Moment hierarchy for the mixed-spin (1/2, 3/2) Heisenberg model on the pendant-spin dice lattice, J = (1, 1, 1)

Spins 1/2 (A, C and D sites) and 3/2 (B sites) sit on the infinite dice lattice with one extra site hanging from every site. Its 2D cell has six sites (A, B1, B2, C1, C2, D), and B1(1,0) is B1 shifted by (1,0) cells. Each cell's nine bonds form three symmetry classes:
class 1, J₁ = 1: A–B1, A–B1(1,0), A–B1(0,1), A–B2, A–B2(−1,0), A–B2(0,−1) (making a connected net)
class 2, J₂ = 1: B1–C2, B2–C1 (to the pendant sites, making dimers)
class 3, J₃ = 1: A–D (to the pendant sites, making dimers)
H = Σ J Sᵢ·Sⱼ counts each bond once, with ħ = 1. Bound the ground-state energy per site, e.

Bounds and proved ranges are rounded outwards (lower ends down, upper ends up). Gaps and percentages come from the printed numbers.

Let c₁, c₂, c₃ be the means of ⟨S·S⟩ over each class. Then e = c₁ + (1/3)c₂ + (1/6)c₃. Squares give a first bound. Their four-spin terms cancel by S×S = iS, and an unbonded pair is given its extreme S·S.
Let S be A's spin, and L₁ the sum over B1, B1(1,0), B1(0,1), B2, B2(−1,0), B2(0,−1) and L₃ the spin of D. For U = −10.5 S − 0.5 L₁ − 0.5 L₃ + iS×(L₁ + L₃) and V = 5.3 + S·(L₁ + L₃),
  0 ≤ U†·U + V² = 110.7775 + 40.1 S·L₁ + 40.1 S·L₃ + L₁² + 2L₁·L₃ + L₃².
On average S·L₁ = 6c₁, S·L₃ = c₃, L₁² ≤ 90, L₁·L₃ ≤ 4.5 and L₃² = 0.75, so 240.6 c₁ + 40.1 c₃ ≥ −210.5275.
Multiplying by 0.004156 gives e ≥ −0.87496 + R, with the remainder R = 0.00007 c₁ + 0.33334 c₂ + 0.00002 c₃ (rounded away from zero). Since c₁ ≥ −5/4, c₂ ≥ −5/4 and c₃ ≥ −3/4, R ≥ −0.41678. So e ≥ −1.2918.

Any state bounds e from above. These repeat a unit along the given cell vectors, perhaps with commuting or disjoint gates on top, so that interval arithmetic can evaluate them on the infinite lattice.
optimized unit | repeated by | e ≤
six unentangled spins | (1,0) (0,1) | −1.0416
six spins with 9 commuting gates exp(−iθSᶻSᶻ), one a bond, in local axes | (1,0) (0,1) | −1.1998
one 12-site cluster | (1,0) (1,−2) | −1.1764
two 12-site clusters joined by four 3-site gates | (2,−2) (1,1) | −1.1899

The matrix ⟨P†Q⟩ over any list of operators is positive semidefinite in every state. A ground state averaged over symmetries keeps its energy, so entries can be equated under translations and 12 point operations, and many vanish or coincide by spin symmetries and time reversal. Optimizing over the remaining entries, or moments, is a semidefinite program, whose dual certificate is verified in interval arithmetic. Lists are centred on A, B1, C1 and D, with 1 included, and reach is the sum of an operator's sites' distances from the centre, in bonds. For example, with A, B1, D as sites 0 to 2, the matrix's real part, summed over components, includes
P \ Q | S₀ | S₁ | S₂ | iS₀×S₁ | iS₀×S₂
S₀ | 3/4 | c₁ | c₃ | −c₁ | −c₃
S₁ | c₁ | 15/4 | ⟨S₁·S₂⟩ | c₁ | 0
S₂ | c₃ | ⟨S₁·S₂⟩ | 3/4 | 0 | c₃
iS₀×S₁ | −c₁ | c₁ | 0 | 15/8 − (1/2)c₁ | (1/2)⟨S₁·S₂⟩
iS₀×S₂ | −c₃ | 0 | c₃ | (1/2)⟨S₁·S₂⟩ | 3/8 − (1/2)c₃

rung | operators added (how many at each centre) | moments | e ≥ | relative gap to −1.1998 | uncertified c₁, c₂, c₃ | seconds
1 | Sᵢ to reach 1 (8+5+2+2) | 9 | −2.3611 | 97% | −1.677, −1.677, −0.750 | <0.1
2 | Sᵢ to reach 4 (74+74+41+44) | 104 | −2.3611 | 97% | −1.677, −1.677, −0.750 | 0.1
3 | Sᵢ·Sⱼ on bonds to reach 5 (55+55+22+25) | 192 | −1.4996 | 25% | −1.008, −1.250, −0.451 | 0.2
4 | Sᵢ×Sⱼ on bonds to reach 5 (55+55+22+25) | 363 | −1.2966 | 8.1% | −0.838, −1.208, −0.338 | 0.7
5 | rank-2 SᵢSⱼ on bonds to reach 5 (55+55+22+25) | 363 | −1.2966 | 8.1% | −0.838, −1.208, −0.338 | 0.8
6 | products of spins two steps apart to reach 2 (99+63+9+18) | 982 | −1.2288 | 2.4% | −0.785, −1.192, −0.278 | 2
7 | three-spin products to reach 2 (84+24+0+0) | 1345 | −1.2256 | 2.2% | −0.784, −1.184, −0.279 | 3
8 | three-spin products to reach 5 (252+288+24+84) | 4316 | −1.2244 | 2.1% | −0.784, −1.183, −0.279 | 47
Rank 2 is the symmetric traceless part of the tensor product, and pairs two steps apart get all three products. Three-spin products live on connected triples, as Sᵢ(Sⱼ·Sₖ) and Sᵢ·(Sⱼ×Sₖ). The levels of a six-arm star require 6c₁ ≥ −5, but rungs 1, 2, 3, 4 and 5 have −10.062, −10.062, −6.048, −5.028 and −5.028. Rung 6 has −4.710.

Starting from rung 7's −1.2256, each group of operators is either dropped or extended by one shell, and the extensions' gains were used to choose rung 8:
operators | e ≥ if dropped | next reach (how many) | moments | e ≥ if extended
Sᵢ | −1.2353 | 5 (116+113+74+74) | 1754 | −1.2255
Sᵢ·Sⱼ on bonds | −1.2268 | 7 (103+97+55+55) | 1551 | −1.2255
Sᵢ×Sⱼ on bonds | −1.2327 | 7 (103+97+55+55) | 1753 | −1.2254
rank-2 SᵢSⱼ on bonds | −1.2256 | 7 (103+97+55+55) | 1959 | −1.2256
products of spins two steps apart | −1.2354 | 4 (315+288+63+99) | 2655 | −1.2251
three-spin products | −1.2288 | 3 (156+96+12+24) | 1733 | −1.2247
Of the extensions that were run, that of three-spin products gains most, 0.0009 or 3.5% of that rung's gap. Adding Sᵢ·Sⱼ on bonds gained 0.8615 at first, but only 0.0012 of that is lost by dropping them now.

Rung 8 raises the −1.2918 worked out above to −1.2244, with a separate certificate that isn't printed. So −1.2244 ≤ e ≤ −1.1998, which is 0.1582 to 0.1828 below the unentangled state's −1.0416. Quantum Monte Carlo on 864 sites at temperature 1/20 gives an uncertified −1.2178 ± 0.0002, 27% of the way from the lower bound to the upper. Minimizing and maximizing a mean under rung 7 and e ≤ −1.1998 bounds it too.
symmetry-averaged mean | rung 8, uncertified | best trial state | proved range
c₁ | −0.784 | −0.779 | −0.819 to −0.722
c₂ | −1.183 | −1.120 | ≤ −1.015
c₃ | −0.279 | −0.286 | −0.411 to −0.091
S·S on A–C1 (2 steps) | 0.206 | not run | 0.151 to 0.238
S·S on A–A(1,0) (2 steps) | 0.220 | not run | 0.159 to 0.248
S·S on A–B1(1,1) (3 steps) | −0.634 | not run | −0.779 to −0.417
S·S on A–D(1,0) (3 steps) | −0.228 | not run | not run
S·S on A–C1(1,−1) (4 steps) | 0.180 | not run | not run

At other values of J₂, rung 7 and a state with commuting gates, its repeating unit and angles chosen afresh for each row, give these bounds, beside the rung's uncertified means:
J₂ | e ≥ | e ≤ | relative gap | c₁ | c₂ | c₃ | S·S on A–C1
0.25 | −0.9462 | −0.9375 | 0.93% | −0.82 | −1.00 | −0.28 | 0.24
0.5 | −1.0340 | −1.0195 | 1.4% | −0.80 | −1.10 | −0.28 | 0.23
0.75 | −1.1281 | −1.1078 | 1.8% | −0.79 | −1.15 | −0.28 | 0.22
1.25 | −1.3251 | −1.2942 | 2.4% | −0.78 | −1.20 | −0.28 | 0.20
1.5 | −1.4259 | −1.3900 | 2.6% | −0.77 | −1.22 | −0.28 | 0.19
2 | −1.6296 | −1.5846 | 2.8% | −0.76 | −1.23 | −0.28 | 0.18